Power iteration with two-sided bounds for hard-core bosons on a graph of five sites and five bonds

The bonds ⟨ij⟩ are 1–2, 1–3, 2–4, 3–4, 4–5. N bosons, at most one to a site, have H = Σ [V nᵢnⱼ − t(bᵢ†bⱼ + bⱼ†bᵢ)]. Enclose the lowest eigenvalue E₀ for
  (a) N = 3; t = 1; V = −2
  (b) N = 3; t = 3; V = 1
  (c) N = 3; t = 2; V = −1

Bounds are rounded outwards (lower ones down, upper ones up). Percentages come from the rounded numbers as printed.

(a) No off-diagonal element is positive, so by Perron–Frobenius some ground state is nonnegative and has every symmetry. Up to the site permutation (2 3), the amplitudes (with their weights) are ψ₁ on 11100 (1), ψ₂ on 11010 (2), ψ₃ on 11001 (2), ψ₄ on 10011 (1), ψ₅ on 01110 (1), ψ₆ on 01101 (1), ψ₇ on 01011 (2). The weight w counts the configurations that share an amplitude. H is symmetric for the squared norm Σ wψ², and ⟨H⟩ = Σ wψ(Hψ)/Σ wψ². On the amplitudes, H acts as
  (Hψ)₁ = −4ψ₁ − 2ψ₂
  (Hψ)₂ = −ψ₁ − 4ψ₂ − ψ₃ − ψ₅
  (Hψ)₃ = −ψ₂ − 2ψ₃ − ψ₄ − ψ₆
  (Hψ)₄ = −2ψ₃ − 2ψ₄ − 2ψ₇
  (Hψ)₅ = −2ψ₂ − 4ψ₅ − ψ₆
  (Hψ)₆ = −2ψ₃ − ψ₅ − 2ψ₇
  (Hψ)₇ = −ψ₄ − ψ₆ − 4ψ₇

For any positive ψ, E₀ lies between the least and the greatest ratio Hψ/ψ (Collatz–Wielandt), taken entry by entry. A well-chosen constant minus H amplifies the ground state. Apply −2 − H repeatedly, removing common factors. Each row gives valid bounds, rounded outwards, with the first entry that sets each, and the best are kept:
ψ | Hψ | least ratio | greatest ratio
(1, 1, 1, 1, 1, 1, 1) | (−6, −7, −5, −6, −7, −5, −6) | −7.0000 (ψ₂) | −5.0000 (ψ₃)
(4, 5, 3, 4, 5, 3, 4) | (−26, −32, −18, −22, −33, −19, −23) | −6.6000 (ψ₅) | −5.5000 (ψ₄)
(18, 22, 12, 14, 23, 13, 15) | (−116, −141, −73, −82, −149, −77, −87) | −6.4783 (ψ₅) | −5.8000 (ψ₇)
(80, 97, 49, 54, 103, 51, 57) | (−514, −620, −300, −320, −657, −315, −333) | −6.4250 (ψ₁) | −5.8421 (ψ₇)
(354, 426, 202, 212, 451, 213, 219) | (−2268, −2711, −1255, −1266, −2869, −1293, −1301) | −6.4068 (ψ₁) | −5.9406 (ψ₇)
The last ψ has ⟨H⟩ = −6027222/959512 ≤ −6.2815.

Hence −6.4068 ≤ E₀ ≤ −6.2815, a gap of 5.5% of the trial energy's depth below the best unsymmetrized configuration (at −4). Numerically (uncertified) E₀ ≈ −6.3050, so the lower bound has 81% of the slack.

(b) Now
  (Hψ)₁ = 2ψ₁ − 6ψ₂
  (Hψ)₂ = −3ψ₁ + 2ψ₂ − 3ψ₃ − 3ψ₅
  (Hψ)₃ = −3ψ₂ + ψ₃ − 3ψ₄ − 3ψ₆
  (Hψ)₄ = −6ψ₃ + ψ₄ − 6ψ₇
  (Hψ)₅ = −6ψ₂ + 2ψ₅ − 3ψ₆
  (Hψ)₆ = −6ψ₃ − 3ψ₅ − 6ψ₇
  (Hψ)₇ = −3ψ₄ − 3ψ₆ + 2ψ₇

Apply 8 − H repeatedly:
ψ | Hψ | least ratio | greatest ratio
(1, 1, 1, 1, 1, 1, 1) | (−4, −7, −8, −11, −7, −15, −4) | −15.0000 (ψ₆) | −4.0000 (ψ₁)
(12, 15, 16, 19, 15, 23, 12) | (−66, −99, −155, −149, −129, −213, −102) | −9.6875 (ψ₃) | −5.5000 (ψ₁)
(162, 219, 283, 301, 249, 397, 198) | (−990, −1644, −2468, −2585, −2007, −3633, −1698) | −9.1512 (ψ₆) | −6.1111 (ψ₁)
The last ψ has ⟨H⟩ = −5669877/670963 ≤ −8.4503.

Hence −9.1512 ≤ E₀ ≤ −8.4503, a gap of 8.3% of the trial energy's depth below the best unsymmetrized configuration (at 0). Numerically E₀ ≈ −8.5366, so the lower bound has 88% of the slack.

(c) Now
  (Hψ)₁ = −2ψ₁ − 4ψ₂
  (Hψ)₂ = −2ψ₁ − 2ψ₂ − 2ψ₃ − 2ψ₅
  (Hψ)₃ = −2ψ₂ − ψ₃ − 2ψ₄ − 2ψ₆
  (Hψ)₄ = −4ψ₃ − ψ₄ − 4ψ₇
  (Hψ)₅ = −4ψ₂ − 2ψ₅ − 2ψ₆
  (Hψ)₆ = −4ψ₃ − 2ψ₅ − 4ψ₇
  (Hψ)₇ = −2ψ₄ − 2ψ₆ − 2ψ₇

Apply 2 − H repeatedly:
ψ | Hψ | least ratio | greatest ratio
(1, 1, 1, 1, 1, 1, 1) | (−6, −8, −7, −9, −8, −10, −6) | −10.0000 (ψ₆) | −6.0000 (ψ₁)
(8, 10, 9, 11, 10, 12, 8) | (−56, −74, −75, −79, −84, −88, −62) | −8.4000 (ψ₅) | −7.0000 (ψ₁)
(72, 94, 93, 101, 104, 112, 78) | (−520, −726, −707, −785, −808, −892, −582) | −7.9643 (ψ₆) | −7.2222 (ψ₁)
The last ψ has ⟨H⟩ = (−37440 − 136488 − 131502 − 79285 − 84032 − 99904 − 90792)/(5184 + 17672 + 17298 + 10201 + 10816 + 12544 + 12168) ≤ −7.6783.

Hence −7.9643 ≤ E₀ ≤ −7.6783, a gap of 5.0% of the trial energy's depth below the best unsymmetrized configuration (at −2). Numerically E₀ ≈ −7.6831, so the lower bound has 98% of the slack.